A particle in a heptomino

· A · · ·
· B · · ·
C D E F G

A to G are unit squares. Bound the lowest eigenvalue λ of the continuum −∇² in the lettered region, with ψ = 0 on its walls. Where is the coarse lower bound's slack?

Bounds are rounded outwards (lower ones down, upper ones up). Gaps come from the printed bounds.

Enlarging the region lowers λ, so the enclosing 5×3 box gives λ ≥ π²(1/25 + 1/9) ≥ 1.491. Rounding it into a disc of the same area 7 also lowers it (Faber–Krahn), so λ ≥ 2.4048²π/7 ≥ 2.595. Along a wall-to-wall chord of length ℓ, the kinetic energy is at least π²/ℓ² per unit probability. Summed over the axis-parallel chords through a point, 1/ℓ² is 1/25 + 1/9 = 34/225 in D; 1/25 + 1 = 26/25 in C, E, F and G; 1/9 + 1 = 10/9 in A and B. So λ ≥ 34π²/225 ≥ 1.491.

The inscribed 5×1 rectangle CDEFG gives λ ≤ 26π²/25 ≤ 10.27. A better trial state mixes the normalized ground states of two rectangles, each extended by zero: u₁ on CDEFG (5×1, level 10.27) and u₂ on ABD (1×3, level 10.97). Where they overlap, (∫uᵢuⱼ, ∫∇uᵢ·∇uⱼ) is (0.163, 0.244) for u₁u₂. These are rounded to the safe side, and ψ = 5u₁ + 4u₂ has ∫ψ² ≥ 47.52 and ∫|∇ψ|² ≤ 442.03, so λ ≤ 9.302.

Hersch's method gives each shared edge its own number p, and adds p∫ψ² over that edge to the energy on one side and −p∫ψ² on the other, which changes nothing in total. Each square then separates into intervals with these Robin coefficients at their ends (∞ at walls), and λ is at least the lowest square's level. The table gives each interval's two coefficients and its ground state, with rounded constants and coordinates measured within the square, and adds up the exact levels, each rounded down.

square | x ends: ground state | y ends: ground state | level ≥
A | (∞, ∞): sin(πx) | (−1.7, ∞): sinh(1.55(1−y)) | 9.86 − 2.42 = 7.44
B | (∞, ∞): sin(πx) | (−1.6, 1.7): sinh(1.60(1−y) + 1.7) | 9.86 − 2.55 = 7.31
C | (∞, −1.7): sinh(1.55x) | (∞, ∞): sin(πy) | −2.42 + 9.86 = 7.44
D | (1.7, 1.5): cos(1.58x − 0.82) | (∞, 1.6): sin(2.20y) | 2.49 + 4.83 = 7.32
E | (−1.5, 1.6): sinh(1.49(1−x) + 1.7) | (∞, ∞): sin(πy) | −2.24 + 9.86 = 7.62
F | (−1.6, 1.7): sinh(1.60(1−x) + 1.7) | (∞, ∞): sin(πy) | −2.55 + 9.86 = 7.31
G | (−1.7, ∞): sinh(1.55(1−x)) | (∞, ∞): sin(πy) | −2.42 + 9.86 = 7.44

Hence λ ≥ 7.31, set by B and F. Subdividing tightens this. Each row below uses the optimal p on its grid for the lower bound, and Rayleigh–Ritz with piecewise biquadratic functions for the upper one. Graded parts grow as 1:3:5:… from both ends.

parts per side | numbers p | functions | lower | upper | gap/upper | time
1 | 6 | 13 | 7.37 | 8.25 | 11% | 6 ms
2 equal | 40 | 81 | 7.48 | 8.12 | 7.9% | 10 ms
4 equal | 192 | 385 | 7.72 | 8.05 | 4.1% | 20 ms
8 equal | 832 | 1665 | 7.87 | 8.02 | 1.9% | 90 ms
8 graded | 832 | 1665 | 7.939 | 8.005 | 0.82% | 90 ms
16 graded | 3456 | 6913 | 7.983 | 8.002 | 0.24% | 0.4 s

The certificate's 7.31 closes 87% of the gap between Faber–Krahn's 2.595 and the upper bound 8.002.

With undivided squares, the best p makes all 7 levels equal, and their Lagrange multipliers act as probabilities. On the best trial state the 7 inequalities have a total slack of 8.002 − 7.37 ≈ 0.63. The shares, uncertified, are:

square | multiplier | trial probability | slack
D | 59.6% | 61.6% | 76.7%
B | 19.4% | 17.5% | 8.8%
E | 11.3% | 11.4% | 7.7%
C | 8.6% | 8.0% | 6.8%
A | 0.6% | 0.8% | <0.1%
F | 0.5% | 0.7% | <0.1%
G | <0.1% | <0.1% | <0.1%